Eight spin-½ bosons on Haldane's sphere at 2l = 4 with Coulomb repulsion, total spin 2

N = 8 spin-½ bosons share the 5 orbitals of one Landau level on a sphere, a finite shell with l = 2. That is the value 2l = (1/2) N of the bosonic integer Hall ν = 2 state. With n_m the number of pairs of angular momentum 2l − m (spin triplets for even m, singlets otherwise), and Haldane's pseudopotentials V_m as coefficients,
H = 1.0828 n₀ + 0.5732 n₁ + 0.4586 n₂ + 0.4115 n₃ + 0.3928 n₄.
These are the rounded values for 1/r (in units of e²/εℓ) in the n = 0 Landau level, with r the chord in magnetic lengths ℓ and radius √2. There is no neutralizing background. Bound the lowest energy E with total spin S = 2.

Bounds are rounded outwards (lower ones down, upper ones up), and the certificate's constant down. Gaps come from the printed numbers, and the shares of the excess are rounded to sum to 100%.

The 5 numbers n_m ≥ 0 sum to 28, of which S(S + 1)/2 + 3N(N − 2)/8 = 21 are triplets. Spread evenly over the pair states they give 21.08, the mean energy of all 1,500 states with S = S_z = 2. The best S = 2 vector in 236 occupation states (10 ms) gives E ≤ 17.92. Gaps to the upper bound are given as shares of the 3.16 gained below that mean.

Minimizing ⟨H⟩ over mean n_m, under conditions that every state obeys, bounds E from below. The rank-k density multipole has the square G_k = 8 + 2 Σ R_k(m) n_m ≥ 0, where the 6j symbol in R_k(m) = 5(−1)^m{2 2 4−m; 2 2 k} makes it a polynomial in x = (4 − m)(5 − m)/12 − 1: R₁ = x, R₂ = (12 x² + x − 4)/7. The spin density gives G′_k = 24 + 2 (Σ_triplet − 3 Σ_singlet) R_k n_m ≥ 0.
With G₁ alone, the minimum 17.12 has n₀ = 39/7, n₁ = 7 and n₂ = 108/7, where R₁ ≈ 0.667, 0, −0.500 and G₁ = 0.
With G₁ and G₂ alone, the minimum 17.36 has n₀ = 213/35, n₁ = 7, n₂ = 96/7 and n₄ = 1.2, where R₂ ≈ 0.286, −0.571, −0.214, 1.000 and G₁ = G₂ = 0.
Each row gives the bound, and the multipole that its minimum violates most (relative to its constant term), both from unrounded n_m.
conditions | E ≥ | gap | worst multipole | time
G_k, k ≤ 1 | 17.12 | 25% | G₂ = −3.4 | <1 ms
G_k, k ≤ 2 | 17.36 | 18% | all ≥ 0 | <1 ms
all G_k, G′_k | 17.36 | 18% | all ≥ 0 | <1 ms
Onsager's choice, subtracting the potential's own multipole expansion, gives 16.87 (gap 33%).

A rounded certificate for the full linear program subtracts
0.2373 G₁ + 0.0706 G₂ + 0.0722 (triplets − 21)
from H, leaving the constant −0.9470 and pair energies ≥ 0.6538. So E ≥ 28·0.6538 − 0.9470 ≥ 17.35. The best trial state's excess of 0.57 over that sits, by unrounded values, in G₂ (52%), G₁ (43%) and n₃ (5%). The unrounded certificate, which isn't printed, proves the stronger 17.36.

In all, 17.36 ≤ E ≤ 17.92, with the lower bound from the unrounded certificate.

The mean n_m at each optimum, and the structure factor from all the unrounded n_m (uncertified):
m | x | spread evenly | linear program | best trial
0 | 0.67 | 12.60 | 6.09 | 7.16
1 | 0 | 4.90 | 7.00 | 6.69
2 | −0.50 | 7.00 | 13.71 | 11.66
3 | −0.83 | 2.10 | 0 | 0.31
4 | −1.00 | 1.40 | 1.20 | 2.18
G_k/8 for k = 1, …, 4, linear program: 0, 0, 2.14, 2.17.
Best trial: 0.13, 0.52, 1.65, 2.22.

The same conditions, spin by spin:
S | E ≥ | E ≤
0 | 17.14 | 17.34
1 | 17.21 | 17.73
2 | 17.36 | 17.92
3 | 17.57 | 17.95
4 | 18.19 | 18.46
The ground state must have S = 0 or 1. A Zeeman term −B S_z forces S = 4 when B > 0.89, and can't when 0 ≤ B < 0.24.